Pairing of 18 active electrons in shells of a circular disc: quasi-spin bounds

Above nine frozen levels, the model keeps six levels at ε = 0, 1.8, 2.2, 2.6, 4.5, 4.6 (in model units), with room for Ω = 2, 2, 2, 2, 2, 2 time-reversed pairs. All 18 electrons are paired (seniority 0). With p_j pairs in level j, and S₊ = Σ S_j₊ creating a pair in any state,
H = 3.6 p₂ + 4.4 p₃ + 5.2 p₄ + 9 p₅ + 9.2 p₆ − G S₊S₋, G = 0.6.
Bound the lowest energy E in this sector.

Bounds are rounded outwards (lower ones down, upper ones up), and the terms that go into them to the safe side. Gaps come from the printed numbers, unless stated otherwise.

The levels are quasi-spins 1, 1, 1, 1, 1, 1, with S_j₊S_j₋ = p_j(Ω_j − p_j + 1). The Fermi sea p = (2, 2, 2, 2, 1, 0) gives E ≤ 35.4 − 0.6·(2·1 + 2·1 + 2·1 + 2·1 + 1·2) = 29.4. The total quasi-spin is ≤ 6, so its Casimir gives S₊S₋ ≤ 9·4 = 36 and E ≥ 35.4 − 0.6·36 = 13.8. The state φ that attains 36 fills each level to 3/4, and has energy (3/4)·62.8 − 21.6 ≤ 25.50.

Schur complement. The state φ draws 9 of 12 places without replacement, so its energy variance is (9·3/11)·[450/12 − (62.8/12)²] ≤ 24.821. Orthogonal to φ the quasi-spin is ≤ 5, so S₊S₋ ≤ 8·3 and H ≥ 35.4 − 0.6·24 = 21. The lower root of (25.5 − E)(21 − E) = 24.821 gives E ≥ 17.78.

Hole pairs as bosons. The full levels have Σ 2ε_jΩ_j = 62.8, and S₊S₋ = S₋S₊ + 6. Since Ω_j − p_j ≥ S_j₋S_j₊/Ω_j, Cauchy–Schwarz shows that each of the 3 missing pairs takes away at most z, for any z > 9.2 with G Σ Ω_j/(z − 2ε_j) ≤ 1. At z = 13.692 that sum is 0.6·(2/13.692 + 2/10.092 + 2/9.292 + 2/8.492 + 2/4.692 + 2/4.492) < 1, so E ≥ 62.8 − 3.6 − 3·13.692 ≥ 18.12.

Two-level pieces. Write H as a sum of five pieces, each with one step of the spectrum and a share of G, so that E is at least the sum of their minima. With q pairs above level k, a piece is tridiagonal in q, for two quasi-spins that Perron–Frobenius makes maximal.
k | piece | quasi-spins | q | lowest ≥
1 | 3.6 q − 0.054 S₊S₋ | 1, 5 | 7 to 9 | 23.543
2 | 0.8 q − 0.048 S₊S₋ | 2, 4 | 5 to 8 | 2.661
3 | 0.8 q − 0.072 S₊S₋ | 3, 3 | 3 to 6 | 0.587
4 | 3.8 q − 0.408 S₊S₋ | 4, 2 | 1 to 4 | −5.084
5 | 0.2 q − 0.018 S₊S₋ | 5, 1 | 0 to 2 | −0.431
Piece 1 has diagonal (23.58, 27.396, 31.428) and off-diagonal −0.054·(√48, 6). Shifted by −23.543, its pivots are 0.0370, 0.0701, 6.4 > 0.
Piece 2 has diagonal (2.848, 3.648, 4.64, 5.824) and off-diagonal −0.048·(√72, √84, √48). Shifted by −2.661, its pivots are 0.187, 0.0999, 0.0417, 0.51 > 0.
Piece 5 has diagonal (−0.324, −0.268, −0.14) and off-diagonal −0.018·(6, √48). Shifted by 0.431, its pivots are 0.107, 0.0540, 0.0030 > 0.
Summing all five, E ≥ 21.27.

Barta. No off-diagonal element of H is positive, so E is at least the least local energy Hψ/ψ of any ψ > 0. With the amplitude Π x_j^p_j on each placement of the 9 pairs, Hψ/ψ = Σ 2ε_j p_j − G[9 + (Σ p_j/x_j)(Σ (Ω_j − p_j) x_j)]. For x = 1, 0.734, 0.676, 0.618, 0.341, 0.327, the five lowest of the 50 fillings p and the highest are
(2, 2, 2, 2, 1, 0): 35.4 − 0.6·(9 + 13.8522·0.995) ≥ 21.73
(2, 2, 1, 0, 2, 2): 48 − 0.6·(9 + 18.186·1.912) ≥ 21.73
(2, 2, 2, 2, 0, 1): 35.6 − 0.6·(9 + 13.978·1.009) ≥ 21.73
(2, 2, 0, 1, 2, 2): 48.8 − 0.6·(9 + 18.3243·1.97) ≥ 21.74
(2, 1, 0, 2, 2, 2): 50.4 − 0.6·(9 + 18.58·2.086) ≥ 21.74
(1, 2, 2, 2, 2, 0): 44.4 − 0.6·(9 + 15.785·1.654) ≥ 23.33
So E ≥ 21.73.

The projected BCS state (S₁₊ + 0.7 S₂₊ + 0.64 S₃₊ + 0.58 S₄₊ + 0.31 S₅₊ + 0.3 S₆₊)⁹|0⟩/9! has a squared norm of about 0.00768, the t⁹ coefficient of (1 + t)² (1 + 0.49 t)² (1 + 0.4096 t)² (1 + 0.3364 t)² (1 + 0.0961 t)² (1 + 0.09 t)². It has ⟨p⟩ ≈ 1.87, 1.74, 1.70, 1.64, 1.05, 1.01 and, from unrounded values, Σ 2ε_j⟨p_j⟩ ≤ 40.96942 and ⟨S₊S₋⟩ ≥ 31.11839, so E ≤ 40.96942 − 0.6·31.11839 ≤ 22.2984. Barta's least and greatest local energies Hψ/ψ for a converged ψ > 0 (50 components, 20 ms) give 22.2915 ≤ E ≤ 22.2916, with ⟨p⟩ ≈ 1.87, 1.74, 1.70, 1.63, 1.05, 1.01. That upper bound is a gain of 7.1084 on the sea, of which this projected state misses 0.096%.

The column G = 0.6 gives the gap from each lower bound above to 22.2916, as a share of that gain. The other two use their own gains, and retuned, unrounded bounds.
method | G = 0.15 | G = 0.6 | G = 2.4 | time
Casimir | 721% | 119% | 21% | <1 ms
Schur | 778% | 63% | 0.96% | <1 ms
bosons | 41% | 59% | 14% | 0.2 s
two-level pieces | 48% | 14% | 0.88% | 0.1 s
Barta | 39% | 7.9% | 0.33% | 30 ms